Hydrogen in a lens-shaped cavity and an electric field

Hard paraboloids keep an electron to r + z < 4 and r − z < 8, with H = −½∇² − 1/r − 0.2z, in atomic units. Enclose E, the lowest level with L_z = 2, in the 3D continuum.

Bounds are rounded outwards (lower ones down, upper ones up), as are the least and greatest ratios before they are added. Gaps come from the printed numbers.

The cavity runs from z = −4 to 2, so the free atom gives E ≥ −1/18 − 0.4.

With ξ = r + z, η = r − z and ψ = (x + iy)² f(ξ)g(η), r(H − ε)ψ/ψ = α(ξ) + β(η) − 1, where
  αf = −ξf″ − 3f′ + (−0.05ξ² − ½εξ)f,
  βg = −ηg″ − 3g′ + (0.05η² − ½εη)g.
For positive f and g that vanish at the wall, min α + min β ≥ 1 proves E ≥ ε, and max α + max β ≤ 1 proves E ≤ ε, since (H − ε)ψ/ψ then has one sign (Barta). Put ξ = 4t in f and η = 8t in g, with derivatives in t from now on. When a quotient's numerator and denominator are expanded in t^j(1 − t)^(n − j), it is a weighted mean of the ratios of their coefficients.

At ε = 0.7:
  αf = −0.25t f″ − 0.75f′ − (1.4t + 0.8t²)f, and a finite α needs f″(1) = −3f′(1),
  f = (1 − t)(4 − t − t²) = 4 − 5t + t³,
  α = (3.75 − 1.85t − 1.8t² + 2.2t³ + 0.8t⁴)/(4 − t − t²),
  with ratios 3.75/4 ≈ 0.9375, 13.15/15 ≈ 0.8767, 15.15/20 ≈ 0.7575, 8.05/11 ≈ 0.7318, 3.1/2 ≈ 1.5500.
  βg = −0.125t g″ − 0.375g′ − (2.8t − 3.2t²)g, and a finite β needs g″(1) = −3g′(1),
  g = (1 − t)(7 − t − 13t² + 9t³ + 5t⁴ − 7t⁵ + 2t⁶) = 7 − 8t − 12t² + 22t³ − 4t⁴ − 12t⁵ + 9t⁶ − 2t⁷,
  β = (3 − 4.6t − 1.05t² + 18.95t³ − 28.55t⁴ − 0.95t⁵ + 35.6t⁶ − 28t⁷ + 6.4t⁸)/(7 − t − 13t² + 9t³ + 5t⁴ − 7t⁵ + 2t⁶),
  with ratios 3/7 ≈ 0.4286, 19.4/55 ≈ 0.3527, 50.75/176 ≈ 0.2884, 84.05/302 ≈ 0.2783, 99.45/310 ≈ 0.3208, 60.35/200 ≈ 0.3018, 22.6/81 ≈ 0.2790, 6.4/19 ≈ 0.3368, 0.8/2 ≈ 0.4000.
Since 0.731 + 0.278 > 1, E ≥ 0.7.

At ε = 0.9:
  αf = −0.25t f″ − 0.75f′ − (1.8t + 0.8t²)f,
  f = (1 − t)(7 + 2t − 7t² + 2t³) = 7 − 5t − 9t² + 9t³ − 2t⁴,
  α = (3.75 + 9.15t − 21.2t² + 11t³ + 2t⁴ − 1.6t⁵)/(7 + 2t − 7t² + 2t³),
  with ratios 3.75/7 ≈ 0.536, 27.9/37 ≈ 0.754, 52.9/71 ≈ 0.745, 39.8/63 ≈ 0.632, 15.75/26 ≈ 0.606, 3.1/4 ≈ 0.775.
  βg = −0.125t g″ − 0.375g′ − (3.6t − 3.2t²)g,
  g = (1 − t)(4 + 4t − 12t² + 7t³ − t⁴) = 4 − 16t² + 19t³ − 8t⁴ + t⁵,
  β = (1.6t − 21.225t² + 60.375t³ − 63.6t⁴ + 26t⁵ − 3.2t⁶)/(4 + 4t − 12t² + 7t³ − t⁴),
  with ratios 0/4 ≈ 0.000, 1.6/28 ≈ 0.057, −13.225/68 ≈ −0.194, −8.525/79 ≈ −0.108, 6.175/48 ≈ 0.129, 3.025/15 ≈ 0.202, −0.05/2 ≈ −0.025.
Since 0.78 + 0.21 < 1, E ≤ 0.9.

Polynomials fitted to flatten α and β do better, and are checked exactly. Numerical solutions guide the fits and each ε. The ranges are taken at ε ≈ E, and gaps are relative to the rise 0.826 above the free level. Degree 2 gave no enclosure.
degree | range of α | range of β | lower | upper | relative gap | seconds
3 | 0.37 | 0.71 | 0.69 | 1.61 | 1.1 | 0.2
4 | 0.079 | 0.32 | 0.69 | 0.86 | 0.21 | 0.1
6 | 0.0020 | 0.026 | 0.764 | 0.776 | 0.015 | 0.1
8 | 2.2e-5 | 5.1e-4 | 0.76988 | 0.77010 | 2.7e-4 | 0.1
11 | 1.8e-8 | 3.5e-6 | 0.7699870 | 0.7699884 | 1.7e-6 | 0.2
15 | 8.9e-14 | 1.9e-9 | 0.76998769817 | 0.76998769893 | 9.2e-10 | 0.2
α and β approach the separation constants 0.8028 and 0.1972 (uncertified).

Varying the coefficient of z:
coefficient of z | lower | upper
0.2 | 0.268039 | 0.268040
0 | 0.551641 | 0.551642
−0.2 | 0.769987 | 0.769988
−0.4 | 0.917958 | 0.917959
E is concave in that coefficient, so at −0.2 the chords give −1.10 ≤ ⟨z⟩ ≤ −0.73.